Weighted clusters for the spin-1/2 ring-exchange model on a modulated simple cubic lattice, J = (1, 0.6), K = 0.3

Spins 1/2 sit on an infinite simple cubic lattice with a periodic pattern of couplings. Its 3D cell has two sites (A1, A2), and A2(1,0,0) is A2 shifted by (1,0,0) cells. Each cell's six bonds form two symmetry classes:
class 1, J₁ = 1: A1–A2, A1–A2(1,0,0), A1–A2(1,−1,0) (making sheets)
class 2, J₂ = 0.6: A1–A2(0,0,−1), A1–A2(0,−1,−1), A1–A2(1,−1,−1) (making sheets)
H = Σ J Sᵢ·Sⱼ + K Σ R counts each bond once, with K = 0.3 and ħ = 1. Each cell has a term R on the rings A1–A2(0,0,−1)–A1(0,1,0)–A2(1,0,0), A1–A2–A1(0,0,1)–A2(1,−1,0), A1–A2–A1(0,1,1)–A2(1,0,0), A1–A2(1,−1,−1)–A1(1,−1,0)–A2(1,−1,0), A1–A2(1,−1,−1)–A1(1,0,0)–A2(1,0,0) and A1–A2(1,−1,0)–A1(1,0,1)–A2(1,0,0). It is the cyclic permutation of the four spins plus its inverse. Bound the ground-state energy per site, e.

Bounds are rounded outwards (lower ones down, upper ones up), and a tiny safety margin can shift even round values. Unless stated otherwise, gaps and percentages come from the printed numbers.

Let c₁, c₂ be the means of ⟨S·S⟩ over each class and r that of ⟨R⟩ over the rings. Then e = 1.5 c₁ + 0.9 c₂ + 0.9 r. One bond has S·S = −3/4, 1/4 at total spin 0, 1, with levels −0.75, 0.25 in class 1; −0.45, 0.15 in class 2. R lies between −2 and 2. Term by term, e ≥ −(3/2) × 0.75 − (3/2) × 0.45 − 3 × 0.6 = −3.6000.

Any state bounds e from above. These repeat a unit along the given cell vectors, perhaps with commuting or disjoint gates on top, so that interval arithmetic can evaluate them on the infinite lattice.
optimized unit | repeated by | e ≤
two unentangled spins | (1,0,0) (0,1,0) (0,0,1) | −0.6 + 10⁻⁶
one 16-site cluster | (2,−1,1) (1,1,0) (0,2,2) | −0.7647
one 16-site cluster joined by four 4-site gates | (2,−1,0) (1,0,2) (0,2,0) | −0.8853

For Anderson's cluster bound, spread one cell's total couplings, 3 for c₁, 1.8 for c₂ and 1.8 for r, over the matching terms in a cluster, to make an operator W. Averaged over its symmetry copies, ⟨W⟩ = 2e in the ground state, so e ≥ λ/2 for its lowest eigenvalue λ. The weights can be tuned, and other terms added with weights that cancel over equivalent places, since neither changes that average. These are six of 50 clusters tried with tuned weights, each the best trade-off of bound and simplicity in its size range, except III, picked as a weaker contrast:
I, a class-1 bond with four of its ten neighbours: A1, A2, A1(−1,0,0), A1(−1,1,0), A2(0,0,−1), A2(0,−1,−1)
II, a hexagon with two of its 20 neighbours: A1, A2, A1(−1,0,0), A2(−1,0,−1), A1(−1,0,−1), A2(0,0,−1), A1(−1,1,0), A1(0,0,1)
III, a class-2 hexagon with two of its 20 neighbours: A1, A2(0,0,−1), A1(0,1,0), A2(1,0,−1), A1(1,0,0), A2(1,−1,−1), A1(0,0,−1), A2(1,0,0)
IV, a square with seven of its 16 neighbours: A1, A2, A1(−1,0,0), A2(0,−1,−1), A1(−1,0,−1), A1(−1,1,0), A1(0,0,1), A2(0,0,−1), A2(−1,0,−1), A2(0,−1,0), A2(1,−1,0)
V, A1 with its six neighbours and six further sites: A1, A2(0,0,−1), A2(0,−1,−1), A2(1,−1,−1), A2, A2(1,0,0), A2(1,−1,0), A1(1,0,0), A1(−1,0,0), A1(0,1,0), A1(0,−1,0), A1(1,−1,0), A1(−1,1,0)
VI, a class-1 bond with eight of its ten neighbours and six further sites: A1, A2, A1(−1,0,0), A2(1,0,0), A1(−1,1,0), A2(1,−1,0), A1(1,0,1), A2(−1,0,−1), A1(0,0,1), A2(0,0,−1), A1(0,1,1), A2(0,−1,−1), A1(0,1,0), A1(0,−1,0), A2(0,1,0), A2(0,−1,0)

The table has certified lower bounds on e, with the number of free weights in brackets. The gap is from a row's best bound to the best trial state's energy, relative to 1.1103, that state's depth below the infinite-temperature energy 0.225.
cluster | sites | bonds by class | equal weights | tuned weights | added pair terms | added four-site terms | gap | seconds
I | 6 | 3+4 | −2.1999 | −2.1601 (2) | −2.1601 (4) | −1.8854 (10) | 90% | 0.1
II | 8 | 5+5 | −1.8999 | −1.8668 (5) | −1.8646 (10) | −1.8556 (39) | 87% | 0.3
III | 8 | 6+6 | −1.8854 | none free | none free | none free | 90% | 0.1
IV | 11 | 8+9 | −1.6168 | −1.5061 (12) | −1.4837 (24) | −1.4203 (154) | 48% | 7
V | 13 | 9+9 | −1.6691 | −1.4070 (2) | −1.3893 (6) | −1.3136 (38) | 39% | 6
VI | 16 | 11+16 | −1.4833 | −1.3263 (9) | −1.2956 (24) | not run | 37% | 29
On VI, tuned weights close 26% of the gap from −1.4833 and added pair terms 5.1%.

Number the sites of VI from 1 to 16. Each row's terms share its weight evenly.
for | terms | equal weight | mean in a ground state of that W | tuned weight
c₁ | 1–2 | 3/11 | −0.320 | 0.83
c₁ | 1–4, 1–6, 2–3, 2–5 | 12/11 | −0.170 | 1.98
c₁ | 3–16, 4–13, 5–15, 6–14 | 12/11 | −0.334 | 0.08
c₁ | 13–15, 14–16 | 6/11 | −0.289 | 0.11
c₂ | 1–10, 1–12, 2–9, 2–11 | 0.45 | −0.020 | 1.24
c₂ | 3–8, 4–7, 5–8, 6–7 | 0.45 | −0.140 | 0.27
c₂ | 3–12, 4–11, 5–10, 6–9 | 0.45 | −0.009 | 0.3
c₂ | 9–16, 10–13, 11–15, 12–14 | 0.45 | −0.114 | −0.01
r | 1–2–9–6, 1–2–11–4, 3–12–1–2, 5–10–1–2 | 18/35 | −0.980 | 0.91
r | 1–6–7–4, 3–8–5–2 | 9/35 | −0.678 | 0.28
r | 1–10–13–4, 3–16–9–2, 5–2–11–15, 14–12–1–6 | 18/35 | −1.145 | 0.54
r | 3–12–14–16, 5–10–13–15, 13–15–11–4, 14–16–9–6 | 18/35 | −1.512 | 0.07
Equal weights let r be −1.512 on 3–12–14–16 but −0.678 on the equivalent 1–6–7–4. Tuning gives these two terms the weights 0.018 and 0.14, and both means become −0.994 in a mixture of the tuned W's lowest states. For total Sᶻ = 0, 1, 2, 3, 4, W's lowest levels are −2.6526, −2.6241, −2.6033, −2.4753, −2.3401, and no other sector goes below the least of them. With these rounded weights, interval Cholesky factorization proves W ≥ −2.6526, so e ≥ −1.3263.

That optimum still tells apart operators that the lattice makes equivalent. Added terms equalize the sets (a), (b) and (c) in turn, each the best of up to four tried, using nine of the 15 further free weights.
set | added terms | mean just before its turn | weight
(a) | S·S on 1–15, 1–16, 2–13, 2–14 | −0.007 | 0.35
(a) | S·S on 3–6, 4–5 | −0.142 | −0.35
(b) | S·S on 1–7, 2–8 | 0.003 | 0.14
(b) | S·S on 1–9, 1–11, 2–10, 2–12 | −0.003 | 0.32
(b) | S·S on 3–9, 4–10, 5–11, 6–12 | −0.027 | −0.16
(b) | S·S on 9–14, 10–15, 11–13, 12–16 | −0.039 | −0.3
(c) | S·S on 1–3, 1–5, 2–4, 2–6 | 0.030 | 0.11
(c) | S·S on 1–13, 1–14, 2–15, 2–16 | 0.038 | 0.19
(c) | S·S on 3–5, 4–6 | 0.014 | 0.01
(c) | S·S on 3–14, 4–15, 5–13, 6–16 | 0.018 | −0.11
(c) | S·S on 7–9, 7–11, 8–10, 8–12 | −0.027 | −0.08
(c) | S·S on 9–11, 10–12 | −0.052 | −0.12
The twelve earlier weights are now 0.93, 1.93, 0.04, 0.1, 1.5, 0.2, 0.12, −0.02, 0.9, 0.28, 0.51, 0.11. With this rounding, W ≥ −2.6044, so e ≥ −1.3022, a gain of 0.0241. With unrounded weights, the three steps bring 68.8%, 14.5% and 16.7% of the gain. The table's −1.2956 comes from a separate certificate, with all 24 free weights tuned to seven decimals.

The best lower bound is the table's entry for VI with added pair terms, whose certificate isn't printed. So −1.2956 ≤ e ≤ −0.8853, which is 0.2853 to 0.6956 below the unentangled state's −0.6. Diagonalizing 20 sites with periods (2,−1,1) (1,−1,−2) (0,2,0) gives an uncertified −0.9568.
uncertified mean | optimum of cluster VI | best trial state | difference × coefficient in e
c₁ | −0.2087 | −0.3453 | −0.2049
c₂ | −0.1128 | 0.1002 | 0.1917
r | −0.9788 | −0.5084 | 0.4234
The last column adds up to 0.4102, which differs from cluster VI's gap of 0.4103 owing to rounding.

Retuning cluster V, without added terms, at other values of K gives these bounds, beside its uncertified means:
K | e ≥ | c₁ | c₂ | r
−0.3 | −1.3512 | −0.21 | −0.19 | 0.96
−0.1 | −0.8978 | −0.33 | −0.30 | 0.46
0.1 | −0.8444 | −0.33 | −0.23 | −0.46
0.5 | −2.0858 | −0.18 | −0.10 | −1.15
0.7 | −2.7796 | −0.16 | −0.11 | −1.16
1.1 | −4.1794 | −0.15 | −0.11 | −1.17
Used as a trial state at another K, the original ground state has energy e + (3r)(K − 0.3), which can't be below that row's bound. Since e ≤ −0.8853, K = 1.1 gives r ≥ (−4.1794 + 0.8853)/2.4 ≥ −1.373 and K = 0.1 gives r ≤ (−0.8444 + 0.8853)/(−0.6) ≤ −0.068.